Pairing of 12 active neutrons in the orbits below ²⁰⁸Pb: quasi-spin bounds

Above a frozen core, the model keeps four levels (i13/2, p3/2, f5/2, p1/2) at ε = 0, 0.7, 1, 1.6 MeV, with room for 7, 2, 3, 1 time-reversed pairs. Of the 12 neutrons, one in i13/2 and one in p3/2 stay unpaired (seniority 2), and their fixed energy 0.7 is left out. With p_j pairs in level j, and S₊ = Σ S_j₊ creating a pair in any state,
H = 1.4 p₂ + 2 p₃ + 3.2 p₄ − G S₊S₋, G = 0.4 MeV.
Bound the lowest energy E in this sector.

Bounds are rounded outwards (lower ones down, upper ones up), and the terms that go into them to the safe side. Gaps come from the printed numbers, unless stated otherwise.

Blocking leaves Ω = 6, 1, 3, 1 places for 5 pairs. The levels are quasi-spins 3, 1/2, 3/2, 1/2, with S_j₊S_j₋ = p_j(Ω_j − p_j + 1). The Fermi sea p = (5, 0, 0, 0) gives E ≤ 0 − 0.4·(5·2) = −4. The total quasi-spin is ≤ 11/2, so its Casimir gives S₊S₋ ≤ 5·7 = 35 and E ≥ 0 − 0.4·35 = −14. The state φ that attains 35 fills each level to 5/11, and has energy (5/11)·10.6 − 14 ≤ −9.18.

Cauchy–Schwarz. With weights w = 0.518, 0.136, 0.262, 0.084 of sum 1, S₊S₋ ≤ Σ S_j₊S_j₋/w_j, so H ≥ Σ f_j(p_j) with convex f_j:
f₁ = −(0.4/0.518) p(7 − p), increments −4.63, −3.09, −1.54, 0, 1.54, 3.09
f₂ = 1.4 p − (0.4/0.136) p(2 − p), increments −1.54
f₃ = 2 p − (0.4/0.262) p(4 − p), increments −2.58, 0.47, 3.53
f₄ = 3.2 p − (0.4/0.084) p(2 − p), increments −1.56
The 5 smallest increments end at −1.54 (next: −1.54) and give p = (3, 0, 1, 1), so E ≥ −9.267 + 0 − 2.581 − 1.562 ≥ −13.41.

Pair vibrations (RPA). Close the lowest level, with six pairs and energy 0. Let b = S_j₋/√Ω_j above and S_j₊/√Ω_j below. Then b†b is at most the number of excitations and [b, b†] ≤ 1, so Bogoliubov's sum of squares for true bosons, if stable, still bounds H from below. Give the bosons the coupling 0.076, and bound the other 0.324 of G by the Casimir. The modes solve
6/z + 1/(1.4 − z) + 3/(2 − z) + 1/(3.2 − z) = 1/0.076.
At z = 0.652 the left side is at most 9.2025 + 1.3369 + 2.2256 + 0.3925 < 1/0.076, so this chemical potential is stable, and the root below that is ≤ 0.652. Its shift from the closed level gives the zero-point energy, and the missing pair counts at the chemical potential, so E ≥ 0 − 0.652 − (0.652 − 0) − 0.324·35 ≥ −12.65.

Barta. No off-diagonal element of H is positive, so E is at least the least local energy Hψ/ψ of any ψ > 0. With the amplitude Π x_j^p_j on each placement of the 5 pairs, Hψ/ψ = Σ 2ε_j p_j − G[5 + (Σ p_j/x_j)(Σ (Ω_j − p_j) x_j)]. For x = 1, 0.695, 0.644, 0.554, the five lowest of the 16 fillings p and the highest are
(1, 1, 3, 0): 7.4 − 0.4·(5 + 7.0973·5.554) ≥ −10.368
(0, 1, 3, 1): 10.6 − 0.4·(5 + 7.9023·6) ≥ −10.366
(5, 0, 0, 0): 0 − 0.4·(5 + 5·4.181) ≥ −10.362
(4, 1, 0, 0): 1.4 − 0.4·(5 + 5.4389·4.486) ≥ −10.360
(2, 1, 2, 0): 5.4 − 0.4·(5 + 6.5445·5.198) ≥ −10.208
(3, 0, 1, 1): 5.2 − 0.4·(5 + 6.3579·4.983) ≥ −9.473
So E ≥ −10.368.

Two-level pieces. Write H as a sum of three pieces, each with one step of the spectrum and a share of G, so that E is at least the sum of their minima. With q pairs above level k, a piece is tridiagonal in q, for two quasi-spins that Perron–Frobenius makes maximal.
k | piece | quasi-spins | q | lowest ≥
1 | 1.4 q − 0.236 S₊S₋ | 3, 5/2 | 0 to 5 | −5.637
2 | 0.6 q − 0.096 S₊S₋ | 7/2, 2 | 0 to 4 | −2.500
3 | 1.2 q − 0.068 S₊S₋ | 5, 1/2 | 0 to 1 | −2.142
Piece 1 has diagonal (−2.36, −2.612, −1.92, −0.284, 2.296, 5.82) and off-diagonal −0.236·(√50, √96, √108, √80, √30). Shifted by 5.637, its pivots are 3.28, 2.18, 1.26, 0.575, 0.183, 2.3 > 0.
Piece 2 has diagonal (−1.44, −1.32, −0.816, 0.072, 1.344) and off-diagonal −0.096·(√60, √96, √90, √48). Shifted by 2.500, its pivots are 1.06, 0.658, 0.340, 0.133, 0.52 > 0.
Piece 3 has diagonal (−2.04, −0.772) and off-diagonal −0.068·(√30). Shifted by 2.142, its pivots are 0.102, 0.010 > 0.
Summing all three, E ≥ −10.279.

The projected BCS state (S₁₊ + 0.72 S₂₊ + 0.63 S₃₊ + 0.49 S₄₊)⁵|blocked⟩/5! has a squared norm of about 74.4, the t⁵ coefficient of (1 + t)⁶ (1 + 0.5184 t) (1 + 0.3969 t)³ (1 + 0.2401 t). It has ⟨p⟩ ≈ 3.42, 0.391, 0.970, 0.217 and, from unrounded values, Σ 2ε_j⟨p_j⟩ ≤ 3.1828 and ⟨S₊S₋⟩ ≥ 33.00464, so E ≤ 3.1828 − 0.4·33.00464 ≤ −10.0190. Barta's least and greatest local energies Hψ/ψ for a converged ψ > 0 (16 components, 10 ms) give −10.0202 ≤ E ≤ −10.0201, with ⟨p⟩ ≈ 3.42, 0.390, 0.966, 0.220. That upper bound is a gain of 6.0201 MeV on the sea, of which this projected state misses 0.018%.

The column G = 0.4 gives the gap from each lower bound above to −10.0201, as a share of that gain. The other two use their own gains, and retuned, unrounded bounds.
method | G = 0.1 | G = 0.4 | G = 1.6 | time
Casimir | 574% | 66% | 13% | <1 ms
Cauchy–Schwarz | 15% | 56% | 51% | 60 ms
bosons | 208% | 44% | 9.2% | 60 ms
Barta | 72% | 5.8% | 0.32% | 10 ms
two-level pieces | 34% | 4.3% | 0.23% | 20 ms